Ground-state phase diagram of the hard-core lattice gas on the ruby lattice

The infinite ruby lattice has sites (−1,−1), (2,−1), (1,1), (3,1), (−1,2), (1,3), repeated with periods (5,0) and (0,5), with metric R² = x² + xy + y². Each site has an occupation n = 0 or 1, and H = Σ V nᵢnⱼ − Σ μ nᵢ, counting each pair once, with couplings labelled by symmetry class. No two particles may form a pair of class 1, 2 or 3.

class | R² | example | pairs per site
1 | 3 | (2,−1) to (1,1) | 1
2 | 4 | (1,1) to (3,1) | 1
3 | 7 | (4,−1) to (1,1) | 1
5 | 12 | (−1,−1) to (1,1) | 1/2
6 | 13 | (1,1) to (4,2) | 2

Bound the ground-state energy per site, E₀, for all real V₅, V₆ and μ.

With spatial averages θ = ⟨n⟩ and P = ⟨nᵢnⱼ⟩, the energy per site is E = −μθ + (1/2)V₅P₅ + 2V₆P₆. An inequality that holds in every state of a small cluster can be averaged over all the cluster's symmetry images. That makes it a linear constraint on these moments in any configuration, periodic or not. Below, a, b, c, … are the values on a cluster's sites, in order, and brackets give the classes of their pairs.

On the pair a (−1,−1), b (1,1) [in class 5], L₁ = ⟨a(1−b)⟩ = θ − P₅ ≥ 0.
On the triangle a (1,1), b (4,2), c (2,4) [bc excluded; ab, ac in class 6], the integer N = b+c−a has ⟨N⟩ = θ and ⟨N²⟩ = 3θ − 4P₆, so N(N−1) ≥ 0 gives L₂ = θ − 2P₆ ≥ 0.
On a (2,−1), b (4,−1), c (1,1), d (3,1), e (1,3) [ab, ac, ad, bc, bd, cd, ce, de excluded; ae, be in 6], N = a+b+c+d+e has ⟨N⟩ = 5θ and ⟨N²⟩ = 5θ + 4P₆, so (N−1)(N−2) ≥ 0 gives L₃ = 1 − 5θ + 2P₆ ≥ 0.
On a (1,−2), b (2,−1), c (4,−1), d (1,1), e (3,1), f (−1,2), g (1,3), add these lines, whose means follow the arrows:
  −(b + c + d + e + g) → −5θ
  −af → −P₅
  ac + bg + cg + ef → 4P₆
Over 21 allowed states the least sum is −1, so L₄ = 1 − 5θ − P₅ + 4P₆ ≥ 0.
On a (1,−4), b (3,−4), c (4,−3), d (1,−2), e (2,−1), f (4,−1), g (−4,1), k (−2,1), l (1,1), m (3,1), o (−1,2), p (4,2), r (−4,3), s (1,3), t (−3,4), u (−1,4), v (2,4), add:
  −(d + k + p + v) − 2(b + r) − 3(c + f + t + u) − 4(e + m + o + s) − 6l → −42θ
  3(ac + ae + fs + go + gt + mu) + 2(bf + cl + cm + lt + ru + st) + df + es + ku + lp + lv + mo → 36P₆
  dl + kl − 2dk → 0, in a further class 4, with R² = 9
  bl + ep + fv + lr + ov + pu − 3(ak + dg) → 0, in a further class 7, with R² = 19
  al + gl − (bk + dr) → 0, in a further class 8, with R² = 25
  bm + fu + rs − 3ag → 0, in a further class 8′, with R² = 25
Over 684 allowed states the least sum is −8, so L₅ = 4 − 21θ + 18P₆ ≥ 0.
On a (1,−4), b (3,−4), c (4,−3), d (1,−2), e (−1,−1), f (2,−1), g (4,−1), k (−4,1), l (−2,1), m (1,1), o (3,1), p (−1,2), r (4,2), s (−4,3), t (1,3), u (−3,4), v (−1,4), w (2,4), add:
  −2(r + w) − 3(b + c + d + l + s + u) − 8(f + g + p + v) − 10(m + o + t) → −84θ
  −3(dp + fl) − 6em → −12P₅
  8(ft + gt + op + ov) + 6(cm + co + dg + lv + mu + tu) + 3(ac + af + be + bg + es + kp + ku + sv) + 2(mr + mw) → 96P₆
  2(fr + fv + gp + gw + pw + rv) − 3(al + ce + dk + eu) → 0, in class 7
Over 855 allowed states the least sum is −16, so L₆ = 4 − 21θ − 3P₅ + 24P₆ ≥ 0.

These, with the obvious P₅ ≥ 0 and P₆ ≥ 0, enclose a polytope with 7 vertices. As E is linear, its least value at a vertex bounds E₀ from below.

vertex | k with Lₖ = 0 | θ | P₅ | P₆ | E
I | 1, 2 | 0 | 0 | 0 | 0
II | 2, 3 | 1/4 | 0 | 1/8 | (V₆ − μ)/4
III | 1, 4, 6 | 1/6 | 1/6 | 0 | (V₅ − 2μ)/12
IV | 1, 2, 3, 4 | 1/4 | 1/4 | 1/8 | (V₅ + 2V₆ − 2μ)/8
V | 3, 4, 5, 6 | 5/24 | 1/24 | 1/48 | (V₅ + 2V₆ − 10μ)/48
VI | 3, 5 | 5/24 | 0 | 1/48 | (V₆ − 5μ)/24
VII | 5, 6 | 4/21 | 0 | 0 | −4μ/21

Periodic structures realize these:
I: the empty lattice.
II: particles only at (−1,−3), (1,1), (2,4), with periods (5,0), (−5,10) (12-site cell).
III: particles only where y ≡ 2, 8 mod 10 (12-site cell).
IV: particles only at (4,−3), (−1,−1), (1,1), (6,3), (2,4), (−2,6), with periods (10,0), (0,10) (24-site cell).
V: particles only at (−4,−2), (1,−2), (−2,1), (1,1), (−6,2), (4,4), (7,4), (−4,6), (4,7), (−1,9), with periods (10,−10), (5,15) (48-site cell).
VI: particles only at (−2,−4), (1,−2), (−2,1), (1,1), (−6,2), (4,4), (7,4), (−4,6), (4,7), (−1,9), with periods (10,−10), (5,15) (48-site cell).

No structure was found for VII, so the bounds do not meet everywhere. At μ = 1, V₅ = 0, V₆ = 1, for example, VII and III give −4/21 ≤ E₀ ≤ −1/6, a gap of 14% of the range of the realized vertices' energies, −1/6 to 0. A structure found away from the vertices narrows this gap. A realized vertex is a ground state wherever no adjacent vertex (in brackets) is lower:
I: V₆ ≥ μ (II), V₅ ≥ 2μ (III), V₅ + 2V₆ ≥ 2μ (IV), μ ≤ 0 (VII).
II: μ ≥ V₆ (I), V₅ ≥ 0 (IV), μ ≥ 5V₆ (VI).
III: 2μ ≥ V₅ (I), V₅ + 6V₆ ≥ 2μ (IV), 2V₆ ≥ 3V₅ + 2μ (V), 7V₅ + 2μ ≤ 0 (VII).
IV: 2μ ≥ V₅ + 2V₆ (I), V₅ ≤ 0 (II), 2μ ≥ V₅ + 6V₆ (III), 2μ ≥ 5V₅ + 10V₆ (V).
V: 3V₅ + 2μ ≥ 2V₆ (III), 5V₅ + 10V₆ ≥ 2μ (IV), V₅ ≤ 0 (VI), 6μ ≥ 7V₅ + 14V₆ (VII).
VI: 5V₆ ≥ μ (II), V₅ ≥ 0 (V), 3μ ≥ 7V₆ (VII).

The last table starts from the box in which each moment has its own range, and admits the Lₖ by cluster size. It counts the region's vertices and those that a structure realizes. The searches whose results were kept took 0.2 s, with candidate clusters and inequalities already listed.

inequalities | vertices | realized | relative volume
none | 8 | 1 | 578
up to 2 sites | 6 | 1 | 289
up to 3 sites | 5 | 1 | 96.4
up to 5 sites | 5 | 3 | 1.08
up to 7 sites | 5 | 4 | 1.004
up to 17 sites | 8 | 6 | 1.002
up to 18 sites | 7 | 6 | 1.000